Glauber dynamics of the Ising antiferromagnet on the honeycomb bilayer

Every site of the honeycomb bilayer (each site has 3 in-plane bonds and 1 interlayer bond) has a spin + or −. A configuration's weight has a factor 3/5 per bond with equal spins. At rate 1 each site is redrawn given the rest. Bound the generator's least nonzero decay rate Δ, for all large periodic systems whose sides are multiples of 6 cells.

All bounds and ranges are rounded outwards (lower limits down, upper ones up). The percentage width comes from the printed bounds.

Dobrushin's bound. A one-site difference between two coupled copies heals at rate 1. It spreads to a neighbour no faster than its influence, the total variation by which it changes that neighbour's law. So Δ ≥ 1 − Σ influence. Throughout, outside neighbours are treated as independent, even if shared or adjacent, which only adds cases. A site's law, as one neighbour (the partner) changes, with one row for each value of its odds:
other neighbours | odds +:− without the partner | P(+) if the partner is +, − | influence
in-plane bond:
in-plane ++, interlayer + | 27:125 | 81/706, 9/34 | 900/6001
in-plane ++, interlayer − | 3:5 | 9/34, 1/2 | 4/17
in-plane +−, interlayer − | 5:3 | 1/2, 25/34 | 4/17
in-plane −−, interlayer − | 125:27 | 25/34, 625/706 | 900/6001
interlayer bond:
in-plane +++ | 27:125 | 81/706, 9/34 | 900/6001
in-plane ++− | 3:5 | 9/34, 1/2 | 4/17
in-plane +−− | 5:3 | 1/2, 25/34 | 4/17
in-plane −−− | 125:27 | 25/34, 625/706 | 900/6001
Here 1 − (3·4/17 + 1·4/17) gives Δ ≥ 1/17.

Pairs. Minus the generator is a sum H of projectors hₓ = 1 − (conditional average over site x), which commute unless adjacent, so H² ≥ H + Σ{h,h′} over bonds. Also {h,h′} ≥ −c(h + h′), with c the two sites' maximal correlation given the rest. The largest distinct values:
bond | their odds without each other | joint weights | c²
in-plane | 3:5, 3:5 | [[9,25], [25,25]] | 400²/(34·50·34·50) = 16/289
interlayer | 3:5, 3:5 | [[9,25], [25,25]] | 400²/(34·50·34·50) = 16/289
So the largest c on each bond equals the largest influence, and this gains nothing on Dobrushin.

The coefficient of h may depend on the other sites, which h leaves alone. An exact check shows {h,h′} + ah + a′h′ ≥ 0 with these a, listed by the site's odds without its partner, for partner +, −:
in-plane bond: 27:125 → 0.208, 0.141; 125:27 → 0.141, 0.208; 3:5 → 0.258, 0.224; 5:3 → 0.224, 0.258
interlayer bond: 27:125 → 0.279, 0.13; 125:27 → 0.13, 0.279; 3:5 → 0.246, 0.23; 5:3 → 0.23, 0.246
Over its bonds, a site's a add up, for example, to 3·0.208 + 0.279 = 0.903 amid in-plane +++, interlayer +; 3·0.258 + 0.13 = 0.904 amid in-plane +++, interlayer −; 0.141 + 2·0.258 + 0.246 = 0.903 amid in-plane ++−, interlayer +; 0.224 + 2·0.224 + 0.23 = 0.902 amid in-plane ++−, interlayer −; 2·0.224 + 0.224 + 0.23 = 0.902 amid in-plane +−−, interlayer +; 0.141 + 2·0.258 + 0.246 = 0.903 amid in-plane +−−, interlayer −; 3·0.258 + 0.13 = 0.904 amid in-plane −−−, interlayer +. The largest possible sum is 0.904, so Δ ≥ 0.096.

Clusters. A semidefinite program shares the products in H² among the bonds and the connected sets of k sites, so that each set's Σb{h,h′} + Σah is ≥ 0 for every boundary. Then Δ ≥ 1 − Σa, summed over the sets that contain a site.
k | shapes | boundary cases | Δ ≥ (each a constant) | Δ ≥ (each a depends on the neighbours) | unknowns in the latter | seconds
2 | 2 | 20 | 0.0588 | 0.0989 | 16 | 0.02
3 | 2 | 98 | 0.0588 | 0.120 | 66 | 0.1
4 | 6 | 467 | 0.0885 | 0.134 | 175 | 5
Without the positive products of non-neighbours, k = 4 gives 0.127.

Upper bound. Δ ≤ ⟨H²⟩/⟨H⟩ for any test function. Take Σεₓuₓ, with u = 1, −1 on +, − and ε alternating in sign. With dₓ = hₓuₓ, the ratio is 1 + 2Σ_bonds Re(ε*ε′)⟨dd′⟩/Σ_sites |ε|²⟨d²⟩. Each average lies between its extremes over all boundary conditions of a surrounding patch:
patch | ⟨d²⟩ | ⟨dd′⟩ in-plane | ⟨dd′⟩ interlayer | Δ ≤
8 sites (0.01 s) | 0.649 to 0.808 | 0.117 to 0.182 | 0.123 to 0.176 | 0.414
10 sites (0.02 s) | 0.664 to 0.806 | 0.124 to 0.177 | 0.127 to 0.176 | 0.381
14 sites (0.04 s) | 0.692 to 0.793 | 0.133 to 0.172 | 0.136 to 0.174 | 0.326
20 sites (1 s) | 0.721 to 0.782 | 0.141 to 0.167 | 0.146 to 0.167 | 0.273
Per cell, the last is 1 + (−12·0.141 − 4·0.146)/(4·0.782). So 0.134 ≤ Δ ≤ 0.273, a width of 51% of the upper bound.